Temple's inequality for two electrons on a triangular prism

The bonds ⟨ij⟩ are 1–2, 1–3, 1–4, 2–3, 2–5, 3–6, 4–5, 4–6, 5–6. An up and a down electron hop with amplitude −t, and have energy U on the same site and V on bonded sites. Enclose the lowest eigenvalue E₀ for
  (a) t = 1; U = 8; V = −2
  (b) t = 1; U = 12; V = −2
  (c) t = 3; U = −2; V = −4

Bounds on energies and overlaps are rounded outwards (lower ones down, upper ones up). Percentages come from the rounded numbers as printed.

(a) Let ψ depend on the particles' sites, in the order named. No off-diagonal element is positive, so by Perron–Frobenius some ground state is nonnegative and has every symmetry. Up to the site permutations (1 5 3 4 2 6) and (1 2)(4 5), and exchanging the electrons, the amplitudes (with their weights) are ψ₁ on [1,1] (6), ψ₂ on [1,2] (12), ψ₃ on [1,4] (6), ψ₄ on [1,5] (12). The weight w counts the configurations that share an amplitude. H is symmetric for the squared norm Σ wψ², and ⟨H⟩ = Σ wψ(Hψ)/Σ wψ². On the amplitudes, H acts as
  (Hψ)₁ = 8ψ₁ − 4ψ₂ − 2ψ₃
  (Hψ)₂ = −2ψ₁ − 4ψ₂ − 2ψ₄
  (Hψ)₃ = −2ψ₁ − 2ψ₃ − 4ψ₄
  (Hψ)₄ = −2ψ₂ − 2ψ₃ − 2ψ₄

Delete row and column 4. What is left maps (2, 5, 2) to (−8, −24, −8), so none of its levels is below the smallest entry-by-entry ratio of the second vector to the first (Barta). By interlacing, the second level of these equations is at least β = −24/5. Then ⟨(H − E₀)(H − β)⟩ ≥ 0 gives E₀ ≥ ⟨H⟩ − σ²/(β − ⟨H⟩), for a state of variance σ² with ⟨H⟩ < β (Temple), while E₀ ≤ ⟨H⟩.

ψ = (1, 3, 3, 3) has Hψ = (−10, −20, −20, −18), and
  ⟨ψ|ψ⟩ = 6 + 108 + 54 + 108 = 276
  ⟨ψ|Hψ⟩ = −60 − 720 − 360 − 648 = −1788
  ⟨Hψ|Hψ⟩ = 600 + 4800 + 2400 + 3888 = 11688
So ⟨H⟩ = −1788/276 = −149/23 ≤ −6.4782 and σ² = 11688/276 − (1788/276)² ≈ 0.3800. In terms of the three sums, Temple's bound is (β⟨ψ|Hψ⟩ − ⟨Hψ|Hψ⟩)/(β⟨ψ|ψ⟩ − ⟨ψ|Hψ⟩), so E₀ ≥ [−(24/5)·(−1788) − 11688]/[−(24/5)·276 + 1788] = −1294/193 ≥ −6.7047.

ψ = (6, 15, 14, 13) has Hψ = (−40, −98, −92, −84), and
  ⟨ψ|ψ⟩ = 216 + 2700 + 1176 + 2028 = 6120
  ⟨ψ|Hψ⟩ = −1440 − 17640 − 7728 − 13104 = −39912
  ⟨Hψ|Hψ⟩ = 9600 + 115248 + 50784 + 84672 = 260304
So ⟨H⟩ = −39912/6120 = −1663/255 ≤ −6.5215 and σ² = 260304/6120 − (39912/6120)² ≈ 0.0025. Then E₀ ≥ [−(24/5)·(−39912) − 260304]/[−(24/5)·6120 + 39912] ≥ −6.5231. This state's squared overlap with the ground state is at least (β − ⟨H⟩)/(β − E₀) (Eckart), and so by the lower bound at least 0.999.

Hence −6.5231 ≤ E₀ ≤ −6.5215, a gap of 0.035% of the trial energy's depth below the best unsymmetrized configuration (at −2). Numerically (uncertified) E₀ ≈ −6.52189, so the lower bound has 76% of the slack.

(b) Now
  (Hψ)₁ = 12ψ₁ − 4ψ₂ − 2ψ₃
  (Hψ)₂ = −2ψ₁ − 4ψ₂ − 2ψ₄
  (Hψ)₃ = −2ψ₁ − 2ψ₃ − 4ψ₄
  (Hψ)₄ = −2ψ₂ − 2ψ₃ − 2ψ₄

Delete row and column 4. What is left maps (1, 3, 1) to (−2, −14, −4), so β = −14/3.

ψ = (1, 3, 3, 3) has Hψ = (−6, −20, −20, −18), and
  ⟨ψ|ψ⟩ = 6 + 108 + 54 + 108 = 276
  ⟨ψ|Hψ⟩ = −36 − 720 − 360 − 648 = −1764
  ⟨Hψ|Hψ⟩ = 216 + 4800 + 2400 + 3888 = 11304
So ⟨H⟩ = −1764/276 = −147/23 ≤ −6.3913 and σ² = 11304/276 − (1764/276)² ≈ 0.1078. Then E₀ ≥ [−(14/3)·(−1764) − 11304]/[−(14/3)·276 + 1764] = −768/119 ≥ −6.4538.

ψ = (5, 16, 15, 14) has Hψ = (−34, −102, −96, −90), and
  ⟨ψ|ψ⟩ = 150 + 3072 + 1350 + 2352 = 6924
  ⟨ψ|Hψ⟩ = −1020 − 19584 − 8640 − 15120 = −44364
  ⟨Hψ|Hψ⟩ = 6936 + 124848 + 55296 + 97200 = 284280
So ⟨H⟩ = −44364/6924 = −3697/577 ≤ −6.4072 and σ² = 284280/6924 − (44364/6924)² ≈ 0.0040. Then E₀ ≥ [−(14/3)·(−44364) − 284280]/[−(14/3)·6924 + 44364] ≥ −6.4096. This state's squared overlap with the ground state is at least 0.998.

Hence −6.4096 ≤ E₀ ≤ −6.4072, a gap of 0.054% of the trial energy's depth below the best unsymmetrized configuration (at −2). Numerically E₀ ≈ −6.40754, so the lower bound has 86% of the slack.

(c) Now
  (Hψ)₁ = −2ψ₁ − 12ψ₂ − 6ψ₃
  (Hψ)₂ = −6ψ₁ − 10ψ₂ − 6ψ₄
  (Hψ)₃ = −6ψ₁ − 4ψ₃ − 12ψ₄
  (Hψ)₄ = −6ψ₂ − 6ψ₃ − 6ψ₄

Delete row and column 2. What is left maps (2, 3, 2) to (−22, −48, −30), so β = −16.

ψ = (4, 4, 4, 3) has Hψ = (−80, −82, −76, −66), and
  ⟨ψ|ψ⟩ = 96 + 192 + 96 + 108 = 492
  ⟨ψ|Hψ⟩ = −1920 − 3936 − 1824 − 2376 = −10056
  ⟨Hψ|Hψ⟩ = 38400 + 80688 + 34656 + 52272 = 206016
So ⟨H⟩ = −10056/492 = −838/41 ≤ −20.4390 and σ² = 206016/492 − (10056/492)² ≈ 0.9780. Then E₀ ≥ [−16·(−10056) − 206016]/[−16·492 + 10056] = −1880/91 ≥ −20.6594.

ψ = (14, 15, 14, 12) has Hψ = (−292, −306, −284, −246), and
  ⟨ψ|ψ⟩ = 1176 + 2700 + 1176 + 1728 = 6780
  ⟨ψ|Hψ⟩ = −24528 − 55080 − 23856 − 35424 = −138888
  ⟨Hψ|Hψ⟩ = 511584 + 1123632 + 483936 + 726192 = 2845344
So ⟨H⟩ = −138888/6780 ≤ −20.4849 and σ² = 2845344/6780 − (138888/6780)² ≈ 0.0338. Then E₀ ≥ [−16·(−138888) − 2845344]/[−16·6780 + 138888] ≥ −20.4926. This state's squared overlap with the ground state is at least 0.998.

Hence −20.4926 ≤ E₀ ≤ −20.4849, a gap of 0.047% of the trial energy's depth below the best unsymmetrized configuration (at −4). Numerically E₀ ≈ −20.48634, so the lower bound has 81% of the slack.